Magnetization steps of spins 1 on a centred wheel with 7 spokes

All 8 sites have spin s = 1. H = Σ J Sᵢ·Sⱼ over 14 bonds:
J = 3 on 1–8, 2–8, 3–8, 4–8, 5–8, 6–8, 7–8
J = 1 on 1–2, 1–7, 2–3, 3–4, 4–5, 5–6, 6–7
Bound the lowest energy E(S) of each total spin. With M the total Sᶻ, which M are provably the ground state's in H − hM?

Bounds on E(S) are rounded outwards (lower ones down, upper ones up). Gaps, steps and percentages come from the printed numbers.

The polarized state has E(8) = 7×1 + 7×3 = 28. A magnon Σ uᵢS⁻ᵢ lowers this by ε if εuᵢ = Σⱼ J sⱼ(uᵢ − uⱼ). Here Σⱼ J sⱼ is 5 on {1…7} and 21 on {8}, which leads to ε(ε − 24)(ε³ − 16ε² + 83ε − 139)² = 0. The largest ε is 24. With each spin split into 2s spins 1/2, magnons are bosons whose hard cores and SᶻSᶻ repulsion (J > 0) only raise the energy, so E(8 − k) ≥ 28 − 24k, and ε is the saturation field. A mode with this ε has u = 1 on {1…7} and −7 on {8}.

For S = 6, split H − 21M into solvable pieces and their symmetry images, whose minima add up to a lower bound. S(A) sums the spins on the sites A, and a ⊗ b → c gives the sizes of two spins and of their sum. M′ is a piece's own M:
  S₁·S₂ − 2M′ is least at 1 ⊗ 1 → 1: −1 − 2×1 = −3; likewise S₁·S₇, S₂·S₃, S₃·S₄, S₄·S₅, S₅·S₆ and S₆·S₇
  (1/5) S₈·S(1,2,3,4,6) − M′ is least at 1 ⊗ 5 → 4: (1/5)×(−6) − 1×4 = −26/5 [7 images]
  (1/3) S₈·S(1…6) − 2M′ is least at 1 ⊗ 6 → 5: (1/3)×(−7) − 2×5 = −37/3 [7 images]
Bonds in several pieces get their full J: 6×1/3 + 5×1/5 = 3 on 1–8 (and bonds equivalent by symmetry). The pieces' fields total 8×2 + 5×1 = 21 on 1…7; 7×2 + 7×1 = 21 on 8. The sum is −7×3 − 7×26/5 − 7×37/3 = −2156/15, so at M = S, E(S) ≥ −2156/15 + 21S.

A moment bound minimizes ⟨H⟩ requiring only ⟨O†O⟩ ≥ 0 for spin polynomials O of a given degree (at degree 3, scalars and vectors on connected sites), and that S² acts as S(S+1) in the moments used. From degree 2 it also uses two facts about a sector's lowest state: ⟨[H, Sᵢ·Sⱼ×Sₖ]⟩ = 0, and ⟨[O, [H, O]]⟩ ≥ 0 for O = Σ c Sᵢ·Sⱼ. At S = 6 the sizes are 4 (<0.1 s), 44 (<0.1 s) and 206 (0.3 s) moments. Certified bounds on E(S), with the pieces retuned for each S:
S | multiplets | magnons ≥ | pieces ≥ | degree 1 ≥ | degree 2 ≥ | degree 3 ≥ | trial ≤
7 | 7 | 4.000 | 3.405 | −28.864 | 3.999 | 3.999 | 4.000
6 | 28 | −20.000 | −17.734 | −29.183 | −17.001 | −17.001 | −16.999
5 | 76 | −44.000 | −22.334 | −28.955 | −18.127 | −17.877 | −17.801
4 | 154 | −68.000 | −25.445 | −28.178 | −18.689 | −18.470 | −18.246
3 | 238 | −92.000 | −28.000 | −26.848 | −18.683 | −18.441 | −18.145
2 | 280 | −116.000 | −29.000 | −24.952 | −18.092 | −17.831 | −17.528
1 | 232 | −140.000 | −29.000 | −22.442 | −16.909 | −16.651 | −16.391
0 | 91 | −164.000 | −29.000 | −18.071 | −15.096 | −14.863 | −14.715

Relative to the spectrum's width, about 28 + 18.246 = 46.246, the worst gaps to the trial energies are 323% for magnons (at S = 0), 31% for pieces (at S = 0), 71% for degree 1 (at S = 7), 1.2% for degree 2 (at S = 2) and 0.66% for degree 3 (at S = 2).

M = S is lowest wherever its trial energy − hS is below the lower bound − hS′ of every other spin S′. That proves these steps below saturation:
  M = 4 between h = −18.246 + 18.441 = 0.195 and −17.877 + 18.246 = 0.369
  M = 5 between h = −17.801 + 18.47 = 0.669 and −17.001 + 17.801 = 0.8
  M = 6 between h = −16.999 + 17.877 = 0.878 and 4 + 16.999 = 20.999
  M = 7 between h = 4 + 17.001 = 21.001 and 28 − 4 = 24
The widest of these, at 3/4 of the full M, spans 84% of the saturation field. With the upper and lower bounds swapped, the same test shows that S = 0, 1 and 2 are never lowest at any h ≥ 0. The table leaves M = 3 undecided.